Ising model on the Lieb lattice, with J₁, J₂, J₃, J₃′ and J₃″

The infinite Lieb lattice consists of the integer points (x, y) with no odd coordinate (type A) or one (type B), with metric R² = x² + y². Each site has a spin σ = ±1, and H = Σ J σᵢσⱼ, counting each pair once, with couplings labelled by symmetry class.

class | R² | example | pairs per site
1 | 1 | (0,0) to (1,0), A–B | 4/3
2 | 2 | (1,0) to (0,1), B–B | 4/3
3 | 4 | (0,0) to (2,0), A–A | 2/3
3′ | 4 | (−1,0) to (1,0), B–B, a site at its midpoint | 2/3
3″ | 4 | (0,1) to (2,1), B–B, no site at its midpoint | 2/3

Bound the ground-state energy per site, E₀, for (J₁, J₂, J₃, J₃′, J₃″) = (−4, 1, 1, 2, 1), (5, 1, 3, 5, −5), (2, 1, 1, −1, 1), (−3, 2, 1, −1, 1) and (3, 1, 1, 1, −1).

With spatial averages C = ⟨σᵢσⱼ⟩, the energy per site is E = (4/3)J₁C₁ + (4/3)J₂C₂ + (2/3)J₃C₃ + (2/3)J₃′C₃′ + (2/3)J₃″C₃″. An inequality that holds in every state of a small cluster can be averaged over all the cluster's symmetry images. That makes it a linear constraint on these moments in any configuration, periodic or not. Below, a, b, c, … are the values on a cluster's sites, in order, and brackets give the classes of their pairs. Each step adds a constraint that the last optimum violates, and minimizes E again. The steps were picked from a wider search, with the final certificate known.

For (−4, 1, 1, 2, 1), E = −(16/3)C₁ + (4/3)C₂ + (2/3)C₃ + (4/3)C₃′ + (2/3)C₃″. Term by term, E ≥ −28/3 at the moments (C₁, C₂, C₃, C₃′, C₃″) = (1, −1, −1, −1, −1).
On the straight row a (−1,0), b (0,0), c (1,0) [ab, bc in class 1; ac in 3′], ⟨(a−b+c)²⟩ = 3 − 4C₁ + 2C₃′ ≥ 1, as the sum is odd, so L₁ = 1 − 2C₁ + C₃′ ≥ 0. It was −2 at the last optimum; now linear programming gives E ≥ −20/3 at (1, −1, −1, 1, −1).
On the right triangle a (0,0), b (1,0), c (0,1) [ab, ac in 1; bc in 2], (b+c−a)² ≥ 1 gives L₂ = 1 − 2C₁ + C₂ ≥ 0. It was −2; now E ≥ −4 at (1, 1, −1, 1, −1).
On (0,0), (1,0), (2,0) [ab, bc in 1; ac in 3], (a−b+c)² ≥ 1 gives L₃ = 1 − 2C₁ + C₃ ≥ 0. It was −2, but (0, −1, −1, −1, −1) still reaches −4.
On (1,0), (0,1), (2,1) [ab, ac in 2; bc in 3″], (a+b+c)² ≥ 1 gives L₄ = 1 + 2C₂ + C₃″ ≥ 0. It was −2; now E ≥ −10/3 at (1/2, 0, 0, 0, −1).
The certificate is E + 10/3 = (4/3)L₁ + (2/3)L₂ + (2/3)L₃ + (1/3)L₄ + (1/3)(1 + C₃″), in which no term is negative. From above, a search of periodic cells suggests σ = −1 only at (0,0), (1,0), (2,0), (3,0), (0,1), (2,3), with periods (4,0), (0,4) (12-site 2×2 cell). Per cell 4 of 16, 8 of 16, 4 of 8, 4 of 8 and 8 of 8 pairs are antiparallel, which matches the optimum, so E₀ = −10/3.
Relative to the ordering energy (a uniformly random configuration’s energy minus this one’s), 10/3, the gap went 180%, 100%, 20%, 20%, 0, and dropping one constraint reopens it to 60% (L₁), 20% (L₂), 20% (L₃) or 20% (L₄). For general couplings the multipliers are 2J₃′/3 on L₁, (−2J₁ − 2J₃ − 2J₃′)/3 on L₂, 2J₃/3 on L₃, (J₁ + 2J₂ + J₃ + J₃′)/3 on L₄ and (2J₃″ − J₁ − 2J₂ − J₃ − J₃′)/3 on (1 + C₃″). Varying J₃′ alone, the proof holds for 1 ≤ J₃′ ≤ 3. Above 3 the structure is beaten by σ = −1 only where x − y ≡ 0, 1 mod 4 (6-site √2×√2 cell), with moments (0, 0, −1, −1, −1).

For (5, 1, 3, 5, −5), E = (20/3)C₁ + (4/3)C₂ + 2C₃ + (10/3)C₃′ − (10/3)C₃″. With L₁ to L₄, E ≥ −50/3 at (−1, −1, −1, −1, 1).
On the sites of L₁, (a+b+c)² ≥ 1 gives L₅ = 1 + 2C₁ + C₃′ ≥ 0. It was −2; now E ≥ −10 at (−1, −1, −1, 1, 1).
On the sites of L₃, (a+b+c)² ≥ 1 gives L₆ = 1 + 2C₁ + C₃ ≥ 0. It was −2, but (0, −1, −1, −1, 1) still reaches −10.
On (−1,0), (1,0), (0,1) [ac, bc in 2; ab in 3′], (a+b+c)² ≥ 1 gives L₇ = 1 + 2C₂ + C₃′ ≥ 0. It was −2; now E ≥ −26/3 at (0, 0, −1, −1, 1).
The certificate is E + 26/3 = (8/3)L₅ + (2/3)L₆ + (2/3)L₇ + (4/3)(1 + C₃) + (10/3)(1 − C₃″). Take σ = −1 only at (0,0), (1,0), (0,1), (2,1), (1,2), (2,2), with periods (4,0), (0,4) (12-site 2×2 cell). Per cell 8 of 16, 8 of 16, 8 of 8, 8 of 8 and 0 of 8 pairs are antiparallel, which matches the optimum, so E₀ = −26/3.
Relative to the ordering energy, 26/3, the gap went 92%, 15%, 15%, 0, and dropping one constraint reopens it to 31% (L₅), 15% (L₆) or 15% (L₇). For general couplings the multipliers are (2J₃′ − 2J₂)/3 on L₅, (2J₁ + 2J₂ − 2J₃′)/3 on L₆, 2J₂/3 on L₇, (2J₃ + 2J₃′ − 2J₁ − 2J₂)/3 on (1 + C₃) and −2J₃″/3 on (1 − C₃″). Varying J₂ alone, the proof holds for 0 ≤ J₂ ≤ 3.

For (2, 1, 1, −1, 1), E = (8/3)C₁ + (4/3)C₂ + (2/3)C₃ − (2/3)C₃′ + (2/3)C₃″. With L₁ to L₇, E ≥ −10/3 at (−1, −1, 1, 1, 1).
On the sites of L₂, (a+b+c)² ≥ 1 gives L₈ = 1 + 2C₁ + C₂ ≥ 0. It was −2; now E ≥ −8/3 at (−1/2, 0, 0, 1, −1).
The certificate is E + 8/3 = (1/3)L₄ + (2/3)L₆ + (2/3)L₈ + (2/3)(1 − C₃′) + (1/3)(1 + C₃″). Take σ = +1 only at (0,0), (2,1), (1,2), (3,2), (2,3), with periods (4,0), (0,4) (12-site 2×2 cell). Per cell 12 of 16, 8 of 16, 4 of 8, 0 of 8 and 8 of 8 pairs are antiparallel, which matches the optimum, so E₀ = −8/3.
Relative to the ordering energy, 8/3, the gap went 25%, 0, and dropping one constraint reopens it to 25% (L₄), 25% (L₆) or 25% (L₈). In this structure (0,2) and (2,0) and their periodic copies can each change at no cost, and no two share a term, so the residual entropy is at least (1/6) ln 2 per site.

For (−3, 2, 1, −1, 1), E = −4C₁ + (8/3)C₂ + (2/3)C₃ − (2/3)C₃′ + (2/3)C₃″. With L₁ to L₈, E ≥ −10/3 at (1/2, 0, 0, 1, −1).
The certificate is E + 10/3 = (4/3)L₂ + (2/3)L₃ + (2/3)L₄ + (2/3)(1 − C₃′). Take σ = −1 only at (0,0), (1,0), (1,2), with periods (2,2), (2,−2) (6-site √2×√2 cell). Per cell 4 of 8, 8 of 8, 4 of 4, 0 of 4 and 0 of 4 pairs are antiparallel, and the moments are (0, −1, −1, 1, 1), so E₀ = −10/3.
Relative to the ordering energy, 10/3, dropping one constraint reopens the gap to 80% (L₂), 20% (L₃) or 40% (L₄). The simpler choice of σ = +1 only where x ≡ 1 mod 2 (3-site cell) has moments (0, −1, 1, 1, 1), so the certificate's nonzero term is L₃ = 2, and it lies (2/3)·2 = 4/3 above the lower bound.

For (3, 1, 1, 1, −1), E = 4C₁ + (4/3)C₂ + (2/3)C₃ + (2/3)C₃′ − (2/3)C₃″. With L₁ to L₈, E ≥ −26/9 at (−1/3, −1/3, −1/3, −1/3, 1).
On the centred square a (0,−1), b (−1,0), c (0,0), d (1,0), e (0,1) [ac, bc, cd, ce in 1; ab, ad, be, de in 2; ae, bd in 3′], ⟨(a+b+c+d+e)²⟩ = 5 + 8C₁ + 8C₂ + 4C₃′ ≥ 1, so L₉ = 1 + 2C₁ + 2C₂ + C₃′ ≥ 0. It was −2/3; now E ≥ −8/3 at (−1/2, 0, 0, 0, 1).
On (0,0), (0,1), (2,1) [ab in 1; bc in 3″; ac in a further class 4, with R² = 5], (a+b−c)² ≥ 1 gives 1 + C₁ − C₃″ − C₄ ≥ 0. On a (0,−1), b (0,0), c (1,0), d (2,0), e (0,1) [ab, bc, be, cd in 1; ac, ce in 2; bd in 3; ae in 3′; ad, de in 4], ⟨(a+b+c+d+e)²⟩ = 5 + 8C₁ + 4C₂ + 2C₃ + 2C₃′ + 4C₄ ≥ 1, so 2 + 4C₁ + 2C₂ + C₃ + C₃′ + 2C₄ ≥ 0. Adding these two with weights 2 and 1 cancels C₄ and leaves L₁₀ = 4 + 6C₁ + 2C₂ + C₃ + C₃′ − 2C₃″ ≥ 0. It was −1; now E ≥ −7/3 at (−1/2, 0, 0, 0, 1/2).
The certificate is E + 7/3 = (1/6)L₅ + (1/3)L₆ + (1/3)L₈ + (1/6)L₉ + (1/3)L₁₀. Take σ = −1 only at (0,−2), (2,−1), (−2,0), (0,0), (3,0), (−2,1), (0,1), (2,1), (−1,2), (2,2), (0,3), (0,5), with periods (4,4), (4,−4) (24-site 2√2×2√2 cell). Per cell 24 of 32, 16 of 32, 8 of 16, 8 of 16 and 4 of 16 pairs are antiparallel, which matches the optimum, so E₀ = −7/3.
Relative to the ordering energy, 7/3, the gap went 24%, 14%, 0, and dropping one constraint reopens it to 14% (L₅), 14% (L₆), 14% (L₈), 4.8% (L₉) or 14% (L₁₀). As C₂ = −(1/2)L₅ + (1/2)L₉, any configuration within ε of E₀ has −3ε ≤ C₂ ≤ 3ε.

The searches whose results were kept took 0.4 s.